The lowest band of a two-dimensional electron in a reversing magnetic field

H = −∂²/∂x² + (−i∂/∂y − A(x))² + V(x) acts in the continuum plane. The field B = A′ is 1 for x < 0, −0.5 for 0 < x < 0.5, −2 for 0.5 < x < 2 and 1 for x > 2, and A(0) = 0. V is −0.5 for 0.5 < x < 2, and otherwise 0. Enclose E, the bottom of the spectrum.

Bounds are rounded outwards (lower ones down, upper ones up), and the least values of G and the parabolas' minima are rounded down. Gaps come from the printed numbers.

Here A = x, −½x, −2x + 0.75 and x − 5.25 in turn. For ψ = e^(iky)f(x), the potential for f is (A − k)² + V, with lowest level E(k). The commutator of the two velocities gives H ≥ −B + V ≥ −1. Keeping some kinetic energy, H ≥ −0.9975∂²/∂x² − 0.05B + V, a potential with steps −0.05, 0.025, −0.4 and −0.05 whose spectrum starts above −0.100.

From above, take f = 6 − x − x² on −3 < x < 2, and 0 elsewhere.
x | ∫f² | ∫f′² | ∫Af² | ∫A²f²
−3 to 0 | 711/10 | 21 | −1431/20 | 3564/35
0 to 0.5 | 3859/240 | 7/6 | −7379/3840 | 16801/53760
0.5 to 2 | 1359/80 | 39/2 | −2961/160 | 237987/8960
The best k is ⟨A⟩ ≈ −0.8830, with energy 0.4000 + 1.2355 − 0.7797 − 0.0815 (the last from V), so E ≤ 0.775.

At k = −0.7, for any continuous F, expanding ∫(f′ + Ff)² ≥ 0 bounds E(k) by the least of G = F′ − F² + (A + 0.7)² + V.
x | F | G | least
below −1.5 | 0.31 + 0.9x | 1.2939 + 0.842x + 0.19x² | 0.361
−1.5 to −1.25 | 0.16 + 0.8x | 1.2644 + 1.144x + 0.36x² | 0.358
−1.25 to −1 | 0.11 + 0.76x | 1.2379 + 1.2328x + 0.4224x² | 0.356
−1 to −0.75 | 0.03 + 0.68x | 1.1691 + 1.3592x + 0.5376x² | 0.347
−0.75 to −0.5 | −0.06 + 0.56x | 1.0464 + 1.4672x + 0.6864x² | 0.332
−0.5 to −0.25 | −0.14 + 0.4x | 0.8704 + 1.512x + 0.84x² | 0.324
−0.25 to 0 | −0.19 + 0.2x | 0.6539 + 1.476x + 0.96x² | 0.344
0 to 0.25 | −0.19 + 0.04x | 0.4939 − 0.6848x + 0.2484x² | 0.338
0.25 to 0.5 | −0.22 + 0.16x | 0.6016 − 0.6296x + 0.2244x² | 0.342
0.5 to 0.75 | −0.56 + 0.84x | 2.1289 − 4.8592x + 3.2944x² | 0.337
0.75 to 1 | −0.56 + 0.84x | 2.1289 − 4.8592x + 3.2944x² | 0.337
1 to 1.25 | −0.32 + 0.6x | 2.1001 − 5.416x + 3.64x² | 0.324
1.25 to 1.5 | 0.53 − 0.08x | 1.2416 − 5.7152x + 3.9936x² | 0.337
1.5 to 1.75 | 2.51 − 1.4x | −6.0976 + 1.228x + 2.04x² | 0.334
1.75 to 2 | 5.94 − 3.36x | −37.0411 + 34.1168x − 7.2896x² | 0.338
above 2 | −1.58 + 0.4x | 18.6061 − 7.836x + 0.84x² | 0.331
So E(−0.7) ≥ 0.324, against an uncertified estimate of 0.629.

Outside −5.75 ≤ k ≤ 2.5, |A − k| ≥ 2.5 for 0 ≤ x ≤ 2. Any zero of A − k then has 2.5 magnetic lengths of uniform field on each side. Cut out with Neumann ends, that oscillator starts above 0.98|B|, and the potential is higher everywhere else, so E(k) ≥ 0.98. In between, E(k) − k² is a minimum of functions linear in k, so it's concave and lies above its chords. Fine step potentials bound E(k) at each node:
k | E(k) ≥ | parabola below E back to the last node (rounded) | its minimum
−5.75 | 0.999 | – | –
−4.8 | 0.999 | k² + 10.5500k + 28.5990 | 0.773 at −5.28
−3.8 | 0.999 | k² + 8.6000k + 19.2390 | 0.749 at −4.30
−2.8 | 0.762 | k² + 6.3630k + 10.7384 | 0.616 at −3.18
−2.4 | 0.631 | k² + 4.8725k + 6.5650 | 0.629 at −2.44
−2.3 | 0.630 | k² + 4.6900k + 6.1270 | 0.627 at −2.35
−2 | 0.682 | k² + 4.47333k + 5.62867 | 0.625 at −2.24
−1.6 | 0.788 | k² + 3.8650k + 4.4120 | 0.677 at −1.93
−1.1 | 0.695 | k² + 2.5140k + 2.2504 | 0.670 at −1.26
−0.8 | 0.632 | k² + 1.6900k + 1.3440 | 0.629 at −0.85
−0.7 | 0.629 | k² + 1.4700k + 1.1680 | 0.627 at −0.74
0 | 0.980 | k² + 1.2014k + 0.9800 | 0.619 at −0.60
1.2 | 0.999 | k² − 1.1842k + 0.9800 | 0.629 at 0.59
1.8 | 0.999 | k² − 3.0000k + 3.1590 | 0.909 at 1.50
2.5 | 0.999 | k² − 4.3000k + 5.4990 | 0.876 at 2.15
The weakest stretch, −3.8 to −2.8, gives E ≥ 0.616.

Finite elements at k = −0.721 give E ≤ 0.629042. Adding nodes where the bound is weakest, with each E(k) bounded to five places:
nodes | weakest k | lower | gap/max abs(B) | seconds
2 | −1.63 | −17 | 8.8 | 1
4 | −3.83 | −2.7 | 1.7 | 2
7 | −2.81 | 0.02 | 0.30 | 3
11 | −2.35 | 0.560 | 0.035 | 4
16 | −0.60 | 0.6193 | 0.0049 | 6
22 | −0.72 | 0.628951 | 4.6e-5 | 8
With 22 nodes, the parabolas stay above the unrounded upper bound outside [−0.74, −0.7], so any minimizing k lies there.

At k = −0.721, ⟨x⟩ ≈ −0.14, ⟨(A − k)²⟩ ≈ 0.378 and E″ ≈ 1.1, and the regions hold 0.5551, 0.2004, 0.2408 and 0.0037 of the state (uncertified). The band dips at least 0.370 below the bulk Landau level 1.